Effective mass along ∇z from the ground state's density, in a rhombohedral lattice with space group R3̄c

In the infinite continuum, H = −∇² + (∇²√ρ)/√ρ has ground state √ρ, where

ρ = 1 + 0.15 C₁ + 0.3 C₂
C₁ = cos(x − 2z) + cos(y + 2z) + cos(x − y + 2z)
C₂ = [sin(2x − y) − sin(x − 2y) − sin(x + y)] sin 3z

The coordinates are the phases of the reciprocal basis vectors, in which ∇² = ∂x² + ∂x∂y + ∂y² + 0.1∂z². For small k along ∇z the lowest band is φ|k|². Bound φ = m/m*, which is also a mean-field condensate's superfluid fraction at this density.

Bounds are rounded outwards (lower ones down, upper ones up). Percentages come from the printed numbers.

For periodic u, the state √ρ exp(iκ(z + u)) has energy κ²J, where J = ⟨ρ|∇(z + u)|²⟩ is a mean over the cell. The best u is exact to order κ², so φ = min J/0.1. Subdividing the cell proves 0.19 ≤ ρ ≤ 1.8, so φ ≥ 0.19. By Cauchy–Schwarz, any conserved current also gives a lower bound. A uniform one gives φ ≥ 1/⟨1/ρ⟩ ≥ 0.87, and straight streamlines (Leggett) the mean of each line's harmonic mean, φ ≥ 0.88. At fixed z, ρ averages to 1, so no u(z) improves on φ ≤ 1.

Any u has a residual r = ∇·ρ∇(z + u), and correcting it would lower J by exactly ⟨r (−∇·ρ∇)⁻¹ r⟩. Replacing ρ there by its extremes puts the minimum between J − R/0.19 and J − R/1.8, where R = ⟨r (−∇²)⁻¹ r⟩. These eleven waves are needed, with −∇²f = tf:

wave | t | mean square
f₁ = sin(x − 2z) − sin(y + 2z) − sin(x − y + 2z) | 1.4 | 3/2
f₂ = [sin(2x − y) − sin(x − 2y) − sin(x + y)] cos 3z | 3.9 | 3/4
f₃ = sin(x + 4z) − sin(y − 4z) − sin(x − y − 4z) | 2.6 | 3/2
f₄ = sin 6z | 3.6 | 1/2
f₅ = sin(2x − 4z) − sin(2y + 4z) − sin(2x − 2y + 4z) | 5.6 | 3/2
f₆ = [cos(2x − y) + cos(x − 2y) + cos(x + y)] sin 6z | 6.6 | 3/4
f₇ = sin(3x − 2y − z) + sin(3x − y + z) − sin(2x − 3y − z) − sin(2x + y + z) − sin(x − 3y + z) − sin(x + 2y − z) | 7.1 | 3
f₈ = sin(3x − 2y + 5z) + sin(3x − y − 5z) − sin(2x − 3y + 5z) − sin(2x + y − 5z) − sin(x − 3y − 5z) − sin(x + 2y + 5z) | 9.5 | 3
f₉ = sin(3x + 6z) − sin(3y − 6z) − sin(3x − 3y − 6z) | 12.6 | 3/2
f₁₀ = sin(3x − 6z) − sin(3y + 6z) − sin(3x − 3y + 6z) | 12.6 | 3/2
f₁₁ = [cos(4x − 2y) + cos(2x − 4y) + cos(2x + 2y)] sin 6z | 15.6 | 3/4

∇z·∇C₁ = 0.2 f₁ and ∇z·∇C₂ = 0.3 f₂. So u = 0 has r = 0.03 f₁ + 0.09 f₂ and R = 0.03²×(3/2)/1.4 + 0.09²×(3/4)/3.9 ≈ 0.002522, giving 0.867 ≤ φ ≤ 0.986, which gains nothing from below. Next vary u in f₁ and f₂.

−∇·(C₁∇f₁) = −(13/10) f₃ + (7/5) f₅
−∇·(C₂∇f₁) = −(23/40) f₇ + (7/8) f₈
−∇·(C₁∇f₂) = (6/5) f₇ + (3/2) f₈
−∇·(C₂∇f₂) = (27/20) f₄ − (33/20) f₆ + (63/40) f₉ − (63/40) f₁₀ − (39/20) f₁₁

With coefficients c₁ and c₂, J = 0.1 − 0.09 c₁ − 0.135 c₂ + 2.1 c₁² + 2.925 c₂². Near its minimum, u = 0.021 f₁ + 0.023 f₂ has J ≈ 0.09748 and
r = 0.0006 f₁ + 0.0003 f₂ + 0.004095 f₃ − 0.009315 f₄ − 0.00441 f₅ + 0.011385 f₆ − 0.0005175 f₇ − 0.0106875 f₈ − 0.0108675 f₉ + 0.0108675 f₁₀ + 0.013455 f₁₁.
Then R ≈ 0.000115 (its largest parts being 31% from f₈, 13% from f₆ and 12% from f₉), so 0.9687 ≤ φ ≤ 0.9742. The best u has the symmetry of ∇z·∇ρ, and all such waves up to a cutoff give:

symmetrized waves in u | J/0.1 ≤ | φ ≥ | φ ≤ | width/(1 − φ) | time
4 with t ≤ 3.9 | 0.9746 | 0.9695 | 0.9741 | 17% | 6 ms
10 with t ≤ 7.4 | 0.9744 | 0.9702 | 0.9740 | 14% | 1 ms
23 with t ≤ 13.4 | 0.97361 | 0.97274 | 0.97351 | 2.9% | 1 ms
51 with t ≤ 23.9 | 0.97344 | 0.97330 | 0.97342 | 0.45% | 6 ms
114 with t ≤ 41.4 | 0.973403 | 0.973387 | 0.973402 | 0.056% | 2 ms
251 with t ≤ 70.4 | 0.9733988 | 0.9733975 | 0.9733987 | 0.0045% | 15 ms
548 with t ≤ 117.9 | 0.97339840 | 0.97339834 | 0.97339840 | 0.00023% | 47 ms

So 1.02732858 ≤ m*/m ≤ 1.02732865. Second order in ρ − 1 gives 1 − 0.002522/0.1, which is provably too high, by about 5.2% of 1 − φ. Along ∇x, φ lies in [0.9588, 0.9589], so that direction is heavier.

Changing the modulation gives:

ρ | second order | certified φ
1 + 0.075 C₁ + 0.15 C₂ | 0.9937 | [0.9936, 0.9937]
1 + 0.3 C₂ | 0.9844 | [0.9836, 0.9837]
1 + 0.15 C₁ | 0.9904 | [0.9901, 0.9902]